Lehmann's bounds on two ¹A′ levels of LiH₂³⁺ (isosceles triangle with apex angle 90°, R = 1.25 bohr)

Two electrons move in the continuum around fixed nuclei: Li and H(2) are each a distance R from H(1), at an angle of 90°, where R = 1.25. In atomic units Ĥ = h₁ + h₂ + 1/r₁₂, with h = −∇²/2 − 3/r_Li − 1/r_H(1) − 1/r_H(2). Energies omit the nuclear repulsion, 1/1.25 + 3/1.25 + 3/1.768 ≈ 4.897. The point group is Cs, with Li at (0.56, 0, 0), H(1) at (−0.56, −0.56, 0) and H(2) at (−1.12, 0.56, 0). In the sector ¹A′ (totally symmetric), the levels are E₀ ≤ E₁ ≤ …, with each multiplet counted once. Enclose the lowest few together.

Energy bounds are rounded outwards (lower ones and ρ down, upper ones up), and certified gaps are rounded up. The height above E₀ and its percentage come from the printed bounds.

The states of h below −0.95 are counted by the eigenvalues above 1 of its Birman–Schwinger kernel. Expanding that in 1518 Sturmians, with a bound on the rest, shows that eigenvalue number 15 is at most 0.96, so there are only 14: 10×a′ + 4×a″. Gaussian orbitals |i⟩ approximate those, and 10×a′ + 4×a″ more allow for correlation. Bounds on their residuals prove h ≥ Σ eᵢ|i⟩⟨i| − 0.95(1 − P), where P projects on all 28. These are the main ones used below, with their radius about the centre of charge, their mean inverse distance from each kind of centre (which shows where they sit) and their e:

orbital | √⟨r²⟩ | ⟨1/r_Li⟩ | ⟨1/r_H(1)⟩ | ⟨1/r_H(2)⟩ | e
1a′ | 0.772 | 2.97 | 0.84 | 0.58 | −5.894
2a′ | 1.22 | 0.92 | 1.33 | 1.07 | −3.145
3a′ | 1.47 | 0.81 | 0.86 | 0.78 | −2.424
4a′ | 2.0 | 0.83 | 0.51 | 0.41 | −1.961
5a′ | 2.0 | 0.68 | 0.62 | 0.85 | −1.629
6a′ | 2.2 | 0.59 | 0.65 | 0.56 | −1.461
7a′ | 2.8 | 0.47 | 0.52 | 0.47 | −1.341

Without repulsion a configuration has its bare energy, the sum of its e. A state with an electron outside P is only known to lie above −5.894 − 0.95 = −6.844, a ceiling on every bound from these orbitals. Bazley's projection restores part of the repulsion: by Cauchy–Schwarz, 1/r₁₂ is at least the operator that is (Q r₁₂ Q)⁻¹ on a set Q of configurations and 0 elsewhere, so that replacement lowers every level.

Alone in Q, a configuration is lifted by 1/⟨r₁₂⟩, which is less than its true ⟨1/r₁₂⟩, while the others stay at their bare energies. The lowest few are:

sector | configuration | bare | ⟨r₁₂⟩ | bare + 1/⟨r₁₂⟩ | ⟨1/r₁₂⟩
¹A′ | (1a′)² | −5.894 − 5.894 = −11.788 | 0.7391 | −10.44 | 1.85
¹A′ | 1a′ 2a′ | −5.894 − 3.145 = −9.039 | 1.458 | −8.35 | 0.927
¹A′ | 1a′ 3a′ | −5.894 − 2.424 = −8.318 | 1.509 | −7.66 | 0.854
¹A′ | 1a′ 4a′ | −5.894 − 1.961 = −7.855 | 1.742 | −7.28 | 0.802
¹A′ | 1a′ 5a′ | −5.894 − 1.629 = −7.523 | 2.081 | −7.04 | 0.672
¹A′ | 1a′ 6a′ | −5.894 − 1.461 = −7.355 | 2.194 | −6.90 | 0.595
¹A′ | 1a′ 7a′ | −5.894 − 1.341 = −7.235 | 2.733 | −6.87 | 0.463

That projection supplies a ρ ≤ Eₙ. Take the lowest n Ritz functions ψ of K correlated Gaussians, with upper bounds λ and residuals r = (Ĥ − λ)ψ. If their matrix of (Ĥ − x)(Ĥ − ρ) has k negative eigenvalues, then at least k levels lie between x and ρ, so Eₙ₋ₖ > x. That is Lehmann's bound. Even with half its kinetic energy, h is certified to stay above −11. So with T the electrons' kinetic energy and any s > 0, Ĥ + c ≥ (T + s)/2 for c = 22 + s/2. Dividing the product by Ĥ + c gives a weighted bound, in which (ρ + c)μ takes the place of ‖r‖² when x is near λ, for a certified μ ≥ 2⟨r|(T + s)⁻¹|r⟩. For comparison, "one by one" estimates the gap from applying that to single functions from the top down, each taking as its ρ the better of the result for the level above and Bazley's bound on it.

¹A′ has 20·21/2 (a′⊗a′) + 8·9/2 (a″⊗a″) = 246 configurations. With Q made from the lowest orbitals:

orbitals | size of Q | E₀ ≥ | E₁ ≥ | E₂ ≥
1 | 1 | −10.435 | −9.039 | −8.318
2 | 3 | −10.408 | −8.319 | −8.318
3 | 6 | −10.406 | −8.317 | −7.855
4 | 7 | −10.403 | −8.316 | −7.855
6 | 16 | −10.372 | −8.296 | −7.646
9 | 31 | −10.367 | −8.283 | −7.641
14 | 65 | −10.359 | −8.281 | −7.623
21 | 141 | −10.337 | −8.254 | −7.598
28 | 246 | −10.211 | −8.213 | −7.573

Take n = 2, ρ = −7.573, s = 5 and c = 24.5. In brackets is each Ritz value's gap to its weighted lower bound, with both rounded outwards:

K | λ₀ | λ₁ | seconds
8 | −10.020 (1.778) | −8.084 (2.789) | 0.2
16 | −10.080 (0.177) | −8.141 (1.394) | 0.4
32 | −10.088 (0.048) | −8.168 (0.326) | 0.9
64 | −10.0914 (0.0077) | −8.173 (0.056) | 2.7
128 | −10.09183 (0.00083) | −8.1745 (0.0066) | 8.5
256 | −10.09187 (0.00013) | −8.1746 (0.0013) | 30

At K = 256, the certified gaps compare with the estimates from the matrix's diagonal alone:

level | ‖r‖²/(ρ − λ) | unweighted gap | μ(ρ + c)/(ρ − λ) | weighted gap | one by one
E₀ | 0.505/2.51887 ≈ 0.20 | 0.21 | 1.74×10⁻⁵·16.927/2.51887 ≈ 0.00012 | 0.00013 | 0.00015
E₁ | 0.500/0.6016 ≈ 0.83 | 0.84 | 4.32×10⁻⁵·16.927/0.6016 ≈ 0.0012 | 0.0013 | 0.0012

level | leading configurations (uncertified) | best enclosure | height above E₀
E₀ | (1a′)² 96% | [−10.09200, −10.09187] | —
E₁ | 1a′ 2a′ 92% | [−8.1759, −8.1746] | [1.91597, 1.91740] (±0.037%)